Certifying the spin gap of a C₁₄H₁₄ hydrocarbon with one hexagon in the Hubbard model

The molecule is C₁₄H₁₄, with the SMILES C=CC=C1C=CC(=CC=C)C(=C)C1=C. Its 14 carbons, numbered in that order, have one π orbital each, and the 14 bonds are 1–2–…–10, 11–12, 13–14, 4–13, 7–11 and 11–13. The Hamiltonian is H = −t Σ hᵢⱼ + U Σ nᵢ↑nᵢ↓, where hᵢⱼ = Σσ (c†ᵢσ cⱼσ + h.c.) hops along a bond. Here t = 1 and U = 3, so energies are in units of t.

For 14 π electrons in this finite lattice model, E(M) is the lowest energy with Sᶻ = M, that is, with total spin at least M. Is the ground state a singlet, and by what margin?

Bounds are rounded outwards (lower ones down, upper ones up). Gaps and ratios come from the rounded numbers.

The Hückel levels are ±2.356, ±1.802, ±1.477, ±1.247, ±1.095, ±0.445 and ±0.262, so 14 free electrons close a shell below a gap of 0.524. Atom by atom, the frontier orbitals are (0.42, 0.11, −0.39, −0.21, 0.29, 0.29, −0.21, −0.39, 0.11, 0.42, 0.05, 0.18, 0.05, 0.18) at −0.262 and (0.42, −0.11, −0.39, 0.21, 0.29, −0.29, −0.21, 0.39, 0.11, −0.42, −0.05, 0.18, 0.05, −0.18) at 0.262. Atoms 1, 3, 5, 7, 9, 12 and 13 form one sublattice, against seven in the other, so Lieb's theorem gives S = 0, but not the size of the gap.

Free electrons have −17.37 at M = 0 and −16.84 at M = 1. With the interaction, matrix-product states of bond dimension 200 give E(0) ≤ −9.508 and E(1) ≤ −9.245.

The trial states suggest Δ = E(1) − E(0) ≈ 0.263, but a positive lower bound on Δ needs a lower bound on E(1) above −9.508. We minimize ⟨H⟩ over moments for which ⟨A†B⟩ is a positive semidefinite matrix, and verify the dual solution in interval arithmetic. The sector enters as ⟨A†Z⟩ = 0 for Z = Σnᵢ − 14 and, for M = 1, the total Sᶻ − 1. Moments are averaged over particle–hole conjugation and the twofold symmetry of H. Rung 0 draws A and B from 1, cᵢσ, nᵢ, nᵢ↑nᵢ↓, cᵢ↑cᵢ↓ and the spins Sᵢ, and each later rung adds a family, all together with adjoints, spin-rotated images and i ↔ j.

rung | added | moments | seconds | E(0) ≥ | E(1) ≥ | Δ ≥ | Δ ≤
0 | – | 231 and 399 | 0.3 | −17.370 | −16.845 | −7.337 | 8.125
1 | nᵢ↓cᵢ↑ on the 14 atoms | 301 and 539 | 0.5 | −10.561 | −10.281 | −0.773 | 1.316
2 | Sᶻᵢcⱼ↑ + S⁻ᵢcⱼ↓ on the 14 bonds | 557 and 1072 | 2.1 | −9.988 | −9.737 | −0.229 | 0.743
3 | Sᶻᵢcₖ↑ + S⁻ᵢcₖ↓ on the 18 pairs i, k two bonds apart | 1141 and 2273 | 13 | −9.777 | −9.595 | −0.087 | 0.532
4 | c†ᵢσ cⱼσ′ and cᵢσ cⱼσ′ on the 14 bonds | 1465 and 2980 | 22 | −9.768 | −9.581 | −0.073 | 0.523
5 | c†ⱼ↓cᵢ↑cᵢ↓ on the 14 bonds | 2028 and 4155 | 49 | −9.747 | −9.547 | −0.039 | 0.502

No rung proves Δ > 0: the last leaves 0.302 between the bounds on E(1), which is 1.1 times the expected gap. The differences of each rung's two lower bounds, 0.280, 0.251, 0.182, 0.187 and 0.200 from rung 1 on, are only estimates. At rung 2, a rotation-invariant mixture with only ⟨S²⟩ ≥ 2 has 557 moments and gives E(1) ≥ −9.988, a loss of 0.251.

Some uncertified moments at rung 5, beside the symmetry-averaged trial states', are:

moment | M = 0, optimum | M = 0, trial | M = 1, optimum | M = 1, trial
⟨Sᶻ₁⟩ | 0.000 | 0.000 | 0.196 | 0.232
⟨Sᶻ₂⟩ | 0.000 | 0.000 | −0.039 | −0.068
⟨Sᶻ₃⟩ | 0.000 | 0.000 | 0.146 | 0.198
⟨Sᶻ₄⟩ | 0.000 | 0.000 | 0.018 | 0.007
⟨Sᶻ₅⟩ | 0.000 | 0.000 | 0.056 | 0.070
⟨Sᶻ₁₁⟩ | 0.000 | 0.000 | 0.005 | 0.004
⟨Sᶻ₁₂⟩ | 0.000 | 0.000 | 0.118 | 0.057
⟨h₁₂⟩ | 1.336 | 1.411 | 1.227 | 1.242
⟨h₂₃⟩ | 0.962 | 0.878 | 1.057 | 1.057
⟨h₃₄⟩ | 1.130 | 1.188 | 0.956 | 0.863
⟨h₄₅⟩ | 0.929 | 0.859 | 1.023 | 1.105
⟨h₄,₁₃⟩ | 0.786 | 0.747 | 0.852 | 0.815
⟨h₅₆⟩ | 1.264 | 1.322 | 1.145 | 1.045
⟨h₁₁,₁₂⟩ | 1.295 | 1.342 | 1.179 | 1.244
⟨h₁₁,₁₃⟩ | 0.769 | 0.719 | 0.822 | 0.772

For other values of U the first rungs give these lower bounds on Δ.

U | E(0) ≤ | E(1) ≤ | difference | rung 1 | rung 2 | rung 3
1 | −14.160 | −13.745 | 0.415 | 0.092 | 0.251 | 0.298
2 | −11.552 | −11.226 | 0.326 | −0.401 | −0.021 | 0.068
4 | −7.935 | −7.716 | 0.219 | −1.012 | −0.376 | −0.177
8 | −4.543 | −4.414 | 0.129 | −1.129 | −0.485 | −0.192
16 | −2.367 | −2.299 | 0.068 | −0.764 | −0.326 | −0.092